Bounds on ground-state correlations in the ionic t–V model on the sawtooth chain at n = 3/4

Spinless fermions move on an infinite one-dimensional lattice with sites A and B in each cell. Each cell's bonds, with the far end's cell offset in brackets, are of two types:
  α (base): A–A(1), with t = 1
  β (teeth): A–B, B–A(1), with t = 2
Coordination numbers are 4 for A, and 2 for B.

  H = Σ_bonds [−t T_ij + V n_i n_j] + Σ_sites ε n_i,

with T_ij = c†_i c_j + h.c. and n_i = c†_i c_i. Here V = 2; ε = −0.5 on A; ε = 0.5 on B. There are n = 3/4 fermions per site, or 3/2 per cell, and e is the ground-state energy per site. What can be proved about ⟨n(B0)⟩ and ⟨n(A0) n(A1)⟩ and about other local means, in any ground state averaged over the translations and point symmetries of H? Sites are named by position, so B1 is site B of cell 1.

Bounds and proved ranges are rounded outwards (lower ends down, upper ends up). Percentages and ratios come from the printed numbers.

The state's expectation values (moments) have the given density, and obey four more kinds of constraint. Minimizing and maximizing a mean over all symmetric moments that do so is a semidefinite program, whose dual certifies the range.

Positivity: ⟨O†O⟩ ≥ 0 for every O on one bond, and for all linear combinations of the following. Operators are taken from windows: those of radius 0 to 7, counted in bonds, around the site A0 hold 1, 5, 9, 13, 17, 21, 25 and 29 sites. The largest supplies c_i. That of radius 4 supplies n_i; c†_i c_j; c_i c_j; ñ_i c_j. Here a pair i, j is a bond; ñ_i = n_i − ½. Adjoints are included. Positivity is also imposed for all O on the sites A0 B0 A1 B1 A2 B2. These involve 769 moments and give e ≥ 0.69094.

Energy: a ground state lies below every trial state. Uncorrelated sites, filled at random so as to minimize just the on-site terms, have energy 1.875. A Hartree–Fock state in a doubled cell (densities that differ by up to 0.75 on equivalent sites) gives e ≤ 0.69528. A matrix-product state of bond dimension 16 gives e ≤ 0.69509. So the moments' energy is held below 0.69509.

Stationarity: ⟨[H, O]⟩ = 0 for every number-conserving O. A search among O of low degree gave 19 independent equations with no new moments, raising the bound to 0.69135. An example follows.
O = c†_i c_j − h.c., with i = B1, j = A1, gives after merging equivalent terms
  −4⟨n(A1)⟩ + 4⟨n(B1)⟩ + 2⟨T(A1,B1)⟩ − 2⟨T(A1,A2)⟩ + ⟨T(A0,B1)⟩ + 2⟨T(B0,B1)⟩ − 2⟨n(A0) T(A1,B1)⟩ − 2⟨n(B0) T(A1,B1)⟩ = 0.
From the best trial state's unrounded means these terms are about −2.47, 3.53, 0.55, −0.24, −0.04, −0.20, −0.58 and −0.55, which cancel to two decimals. Without stationarity, the moments found at the lowest and highest ⟨n(B0)⟩ make it −0.24 and 0.13.

Stability: the state is a ground state of H − μN for some chemical potential μ, so ⟨O†[H − μN, O]⟩ ≥ 0. This is imposed for linear combinations of one-site operators from the window of radius 4. Since μ is unknown, they have to conserve N. For Hermitian O it is the sum rule ⟨[O, [H, O]]⟩ ≥ 0:
  O = n(B0) gives 4⟨T(A0,B0)⟩ ≥ 0.

The table has the proved ranges as constraints are added, and then as some are weakened again.
constraints | ⟨n(B0)⟩ | ⟨n(A0) n(A1)⟩ | seconds
single bonds and energy | 0.6252 to 1.0000 | 0.000 to 0.757 | <0.1
positivity and energy | 0.8606 to 0.9098 | 0.187 to 0.279 | 4
+ stationarity | 0.8739 to 0.9041 | 0.201 to 0.253 | 5
+ stability | 0.8739 to 0.9041 | 0.201 to 0.253 | 5
no energy ceiling | 0.5835 to 0.9493 | 0.169 to 0.860 | 6
no energy ceiling and no stability | 0.5738 to 0.9493 | 0.169 to 0.871 | 5
For ⟨n(B0)⟩, stationarity narrows the range by 39%. With no ceiling it is 12 times as wide. For ⟨n(A0) n(A1)⟩, stationarity narrows the range by 43%. With no ceiling it is 13 times as wide.

With all constraints, the proved ranges are these, beside uncertified values.
mean | bonds apart | proved range | best trial state | mean field
⟨n(B0)⟩ | 0 | 0.8739 to 0.9041 | 0.8837 | 0.8832
⟨n(A0)⟩ | 0 | 0.595 to 0.627 | 0.616 | 0.617
⟨T(A0,B0)⟩ | 1 | 0.228 to 0.292 | 0.274 | 0.275
⟨T(A0,A1)⟩ | 1 | 0.072 to 0.262 | 0.121 | 0.117
⟨T(A0,A2)⟩ | 2 | −0.083 to 0.039 | −0.014 | −0.013
⟨T(A0,B1)⟩ | 2 | −0.098 to −0.013 | −0.040 | −0.039
⟨T(B0,B1)⟩ | 2 | −0.121 to −0.058 | −0.102 | −0.103
⟨T(B0,B2)⟩ | 3 | −0.023 to 0.059 | 0.014 | 0.013
⟨n(A0) n(A1)⟩ | 1 | 0.201 to 0.253 | 0.236 | 0.237
⟨n(A0) n(B0)⟩ | 1 | 0.5000 to 0.5020 | 0.5005 | 0.5005
⟨n(A0) n(B1)⟩ | 2 | 0.538 to 0.555 | 0.545 | 0.544
⟨n(A0) n(A2)⟩ | 2 | 0.486 to 0.528 | 0.520 | 0.520
⟨n(B0) n(B1)⟩ | 2 | 0.756 to 0.815 | 0.774 | 0.773
⟨n(B0) n(B2)⟩ | 3 | 0.753 to 0.825 | 0.780 | 0.780
⟨n(A0) n(A3)⟩ | 3 | 0.218 to 0.282 | 0.240 | 0.240
⟨n(A0) n(B2)⟩ | 3 | 0.523 to 0.558 | 0.545 | 0.545

The ranges prove, for instance, ⟨n(B0)⟩ > ⟨n(A0)⟩, ⟨n(A0) n(B0)⟩ > ⟨n(A0) n(A1)⟩, ⟨n(A0) n(B1)⟩ > ⟨n(A0) n(A2)⟩ and ⟨n(B0) n(B1)⟩ > ⟨n(A0) n(B1)⟩. They exclude none of the mean-field values. The energy itself is known to 0.32% of the 1.17991 gained over the uncorrelated sites: 0.69135 ≤ e ≤ 0.69509.